The Neumann gap of a polyomino of 26 squares

· · · A B · · ·
· C D E F G · ·
· H · I J K · ·
L M N O P Q · ·
R · S T U V W X
· · Y · Z · · ·

With ∂ψ/∂n = 0 on the boundary of these 26 unit squares, the continuum −∇² has λ₁ = 0. Bound λ₂. Where does the comparison with a graph lose?

Bounds are rounded outwards (lower ones down, upper ones up). Widths come from the printed bounds.

Let m be the mean of ψ on a square. Over adjacent pairs, Σ(m − m′)² ≤ ∫|∇ψ|², and the variance within the squares is at most ∫|∇ψ|²/π². Adding the variances between and within them gives 1/λ₂ ≤ 1/a + 1/π², where a is the gap of the squares' graph Laplacian.

Dropping BF, DE, FJ, GK, JP, KQ, ST, TU and UV leaves a tree. Join every pair of squares by its path. By Cauchy–Schwarz, 26/a is at most the largest total length of the paths through one link.

link | smaller side | sizes | each side's summed distances to it | total length
NO | CDHLMNRSY | 9, 17 | 18, 43 | 9×17 + 17×18 + 9×43 = 846
IO | ABEFGIJK | 8, 18 | 14, 48 | 8×18 + 18×14 + 8×48 = 780
OP | PQUVWXZ | 7, 19 | 13, 50 | 7×19 + 19×13 + 7×50 = 730
MN | CDHLMR | 6, 20 | 9, 63 | 6×20 + 20×9 + 6×63 = 678
EI | ABEFG | 5, 21 | 6, 69 | 5×21 + 21×6 + 5×69 = 576
PQ | QVWX | 4, 22 | 6, 72 | 4×22 + 22×6 + 4×72 = 508
QV | VWX | 3, 23 | 3, 94 | 3×23 + 23×3 + 3×94 = 420
HM | CDH | 3, 23 | 3, 86 | 3×23 + 23×3 + 3×86 = 396
VW | WX | 2, 24 | 1, 117 | 2×24 + 24×1 + 2×117 = 306
CH | CD | 2, 24 | 1, 109 | 2×24 + 24×1 + 2×109 = 290
AE | AB | 2, 24 | 1, 93 | 2×24 + 24×1 + 2×93 = 258
EF | FG | 2, 24 | 1, 93 | 2×24 + 24×1 + 2×93 = 258
LM | LR | 2, 24 | 1, 89 | 2×24 + 24×1 + 2×89 = 250
PU | UZ | 2, 24 | 1, 79 | 2×24 + 24×1 + 2×79 = 230
IJ | JK | 2, 24 | 1, 77 | 2×24 + 24×1 + 2×77 = 226
NS | SY | 2, 24 | 1, 75 | 2×24 + 24×1 + 2×75 = 222
WX | X | 1, 25 | 0, 141 | 25 + 141 = 166
CD | D | 1, 25 | 0, 133 | 25 + 133 = 158
AB | B | 1, 25 | 0, 117 | 25 + 117 = 142
FG | G | 1, 25 | 0, 117 | 25 + 117 = 142
LR | R | 1, 25 | 0, 113 | 25 + 113 = 138
UZ | Z | 1, 25 | 0, 103 | 25 + 103 = 128
JK | K | 1, 25 | 0, 101 | 25 + 101 = 126
SY | Y | 1, 25 | 0, 99 | 25 + 99 = 124
OT | T | 1, 25 | 0, 69 | 25 + 69 = 94

So a ≥ 13/423 and λ₂ ≥ 0.0306. The full Laplacian has the diagonal (2, 2, 2, 2, 4, 4, 2, 2, 3, 4, 3, 2, 3, 3, 4, 4, 3, 1, 3, 3, 4, 3, 2, 1, 1, 1). With 0.158 taken off it, the pivots are 1.84, 1.30, 1.84, 1.30, 2.30, 2.20, 1.39, 0.956, 2.10, 2.26, 1.10, 1.84, 1.04, 1.88, 1.65, 0.246, −31.9, 0.286, 2.61, 2.33, 3.07, 1.83, 1.30, 0.071, 0.375, 0.0065. Only Q's is negative, so a > 0.158 and λ₂ ≥ 0.155. From above, try a bilinear ψ with these corner values:

  ·   ·   ·  −1  −1   0   ·   ·   ·
  ·  −9  −7  −3   0   2   3   ·   ·
  · −10  −9  −2   1   3   4   ·   ·
−17 −13 −10  −2   2   5   6   ·   ·
−18 −16  −7  −2   3   7  12  19  21
−19 −19  −3  −2   5   8  14  19  21
  ·   ·  −3  −3   7   7   ·   ·   ·

Summed from A to Z, ∫|∇ψ|² = (24 + 28 + 28 + 192 + 60 + 30 + 12 + 52 + 76 + 52 + 30 + 82 + 252 + 276 + 124 + 88 + 166 + 34 + 94 + 226 + 88 + 196 + 226 + 24 + 4 + 24)/6 = 1244/3, ∫ψ² = (66 + 16 + 2770 + 1086 + 66 + 96 + 330 + 3994 + 40 + 298 + 744 + 9256 + 4878 + 1128 + 64 + 694 + 2104 + 11680 + 484 + 148 + 1234 + 3880 + 9328 + 14412 + 274 + 1650)/36 = 17680/9 and ∫ψ = −1/4. Without its mean, ψ gives λ₂ ≤ 0.212. On triangles of diameter h, Crouzeix–Raviart elements with Liu's correction, and conforming linear ones, give these lower and upper bounds:

h | edges | lower | upper | width/upper | time
1 | 174 | 0.169 | 0.213 | 21% | 9 ms
1/2 | 660 | 0.181 | 0.199 | 9.0% | 20 ms
1/4 | 2568 | 0.1863 | 0.1932 | 3.6% | 40 ms
1/8 | 10128 | 0.1883 | 0.1911 | 1.5% | 0.4 s (also bounding λ₃ to λ₆)

Test each step on an accurate normalized trial state, of energy 0.1897 (uncertified). Its Σ(m − m′)² is 0.160, which is 84% of that energy. Its means carry 98.6% of the norm, and their Rayleigh quotient on the graph is 0.162, against a ≈ 0.158. The largest jumps in m are 0.15 at MN, 0.12 at VW, 0.12 at NO and 0.12 at LM.